Band gap of a local-pseudopotential model of virtual-crystal AlSb0.2As0.8 in the zincblende structure

The lattice is face-centred cubic (F4̄3m), with a = 5.75 Å. In conventional axes, a primitive cell has Al at (0, 0, 0), and Sb0.2As0.8 at (1/4, 1/4, 1/4). Reciprocal vectors G = (h, j, l) have integer entries that are all even or all odd, and a position τ has phase G·τ = 2π(hτ₁ + jτ₂ + lτ₃).

In eV, an electron has H = 4.55 |k + G|² + V, where |G|² = h² + j² + l², with no spin–orbit coupling and no cutoff on G. V(G) is the mean of w exp(−iG·τ) over the two atoms' positions τ. The model's form factors w vanish except at these G and their images under symmetry:

G | G² | w of Al | w of Sb0.2As0.8
(1, 1, 1) | 3 | −2.04 | −3.89
(2, 0, 0) | 4 | −1.3 | −2.82
(2, 2, 0) | 8 | 0.52 | 0.16
(3, 1, 1) | 11 | 0.87 | 0.98

The lowest four bands Eₙ(k) are filled. Bound the gap Δ = min E₅(k) − max E₄(k) over the whole zone.

Bounds on V, |k| and the bands are rounded outwards (lower ones down, upper ones up), and scaled squared distances up. Unless stated otherwise, percentages and bounds on Δ come from the printed numbers.

Each species' structure factor gives the Fourier coefficients:

G | count | Σ exp(−iG·τ), Al | Σ exp(−iG·τ), Sb0.2As0.8 | V(G)
(1, 1, 1) | 8 | 1 | i | −1.02 − 1.945i
(2, 0, 0) | 6 | 1 | −1 | 0.76
(2, 2, 0) | 12 | 1 | 1 | 0.34
(3, 1, 1) | 24 | 1 | −i | 0.435 − 0.49i

With their counts, the sizes add up to about 41.9, and subdividing the cell proves V ≥ −17.1. Symmetry and time reversal leave 1/48 of the zone, a polyhedron with corners Γ = (0, 0, 0), L = (1/2, 1/2, 1/2), X = (1, 0, 0), U = (1, 1/4, 1/4), K = (3/4, 3/4, 0) and W = (1, 1/2, 0). There |k| ≤ 1.119, so beyond a cutoff H ≥ d(G) = 4.55(|G| − 1.119)² − 17.1. Once every d exceeds 14, the Ritz matrix minus Σ V|G⟩⟨G|V/(d − 14) over omitted waves (Schur) is a lower matrix, whose levels below 14 eV are lower bounds. Where a coarse search puts the edges, the two matrices give:

waves | next G² | least d | E₄ at Γ | E₅ at X
27 | 11 | 5 | ≤ 8.47, no lower bound | ≤ 10.71, no lower bound
59 | 16 | 21 | [7.90, 8.21] | [9.81, 10.29]
137 | 27 | 59 | [8.115, 8.136] | [10.166, 10.186]
283 | 43 | 117 | [8.127766, 8.127844] | [10.17526, 10.17545]

With 283 waves, the main points of the zone have these levels.

k | levels for V = 0 | lower bands, roughly | E₄ | E₅
Γ | 0, 13.65 (×8) | −3.2, 8.1, 8.1 | [8.12, 8.13] | [10.98, 10.99]
L | 3.41 (×2), 12.51 (×6) | −1.7, 2.6, 7.3 | [7.26, 7.27] | [10.55, 10.56]
X | 4.55 (×2), 9.10 (×4) | −1.0, 2.6, 6.0 | [5.98, 5.99] | [10.17, 10.18]
W | 5.69 (×4), 14.79 (×4) | −1.0, 2.8, 5.1 | [5.43, 5.44] | [12.95, 12.96]
U | 5.12 (×3), 9.67 (×2) | −1.1, 2.8, 4.9 | [6.34, 6.35] | [10.74, 10.75]

In between, H(k) − 4.55|k|² is affine in k. So on a tetrahedron, the top Ritz value in the centre's four valence states is convex, and its corner values bound E₄ from above. For E₅, add to the lower matrix a large multiple of the projector on the centre's four lowest states. That has rank four, so the least eigenvalue μ is still at most E₅. For any point c, μ − 4.55|k − c|² is concave in k, so its least value at the corners bounds the whole cell. With rounded entries, twelve tetrahedra give E₅ ≥ 9.41:

corners (worst 6 cells) | μ there | c | 4.55 × squared distance to c | least difference
(1/2, 1/4, 0), L, U, W | 11.70, 9.58, 10.27, 12.48 | (0.65, 0.43, 0.43) | 1.10, 0.15, 0.86, 1.43 | 9.41
(1/2, 1/4, 0), L, K, W | 11.72, 9.58, 10.35, 12.45 | (0.57, 0.57, 0.36) | 1.08, 0.14, 0.89, 1.46 | 9.44
(1/2, 1/4, 0), X, U, W | 11.74, 9.47, 10.33, 12.77 | X | 1.43, 0, 0.57, 1.14 | 9.47
(1/2, 1/8, 1/8), L, U, (1/2, 1/4, 0) | 11.21, 9.73, 10.37, 11.59 | (0.66, 0.42, 0.42) | 0.91, 0.18, 0.79, 1.06 | 9.55
(1/2, 1/8, 1/8), X, U, (1/2, 1/4, 0) | 11.19, 9.60, 10.55, 11.62 | X | 1.28, 0, 0.57, 1.43 | 9.60
(1/2, 0, 0), X, (1/2, 1/8, 1/8), (1/2, 1/4, 0) | 10.73, 9.64, 11.20, 11.64 | (0.99, 0, 0) | 1.10, 0.01, 1.24, 1.38 | 9.63

Conversely, E₄ ≥ 8.127766 at Γ and E₅ ≤ 10.1740 at (15/16, 0, 0), found by the bisection below, so Δ ≤ 2.046234. The slack is the distance to that, as a share of its size. Now bisect the worst cell repeatedly, each half keeping its parent's bound if that is better. Here the corner values and distances aren't rounded.

tetrahedra | max E₄ ≤ | min E₅ ≥ | Δ ≥ | slack | time
3 + 3 | 11.98 | 8.62 | −3.36 | 264% | 0.6 s
12 + 12 | 9.55 | 9.43 | −0.12 | 106% | 3.1 s
50 + 50 | 8.27 | 10.02 | 1.75 | 14% | 14 s
200 + 200 | 8.1299 | 10.1721 | 2.0422 | 0.20% | 58 s

So 2.0422 ≤ Δ ≤ 2.046234 eV in this model. Before rounding, the cutoff's uncertainty in the two levels behind the upper bound makes up 7.1% of this interval. Discarding the cells whose bounds rule them out puts the maximum within 0.28 of Γ and the minimum within 0.24 of (15/16, 0, 0), up to symmetry, so the gap is indirect. The direct gap at Γ is at least 10.9801 − 8.127844 = 2.852256.

Measured from E₄ at Γ, band 5 at three of these points depends on the form factors as follows.

w set to 0 at | L | X | U
no shell | [2.42, 2.44] | [2.04, 2.06] | [2.61, 2.63]
G² = 3 | [−0.41, −0.40] | [−3.75, −3.74] | [−2.75, −2.74]
G² = 4 | [1.64, 1.65] | [0.89, 0.90] | [1.93, 1.94]
G² = 8 | [1.91, 1.92] | [1.92, 1.93] | [2.48, 2.49]
G² = 11 | [0.32, 0.33] | [0.46, 0.47] | [1.08, 1.09]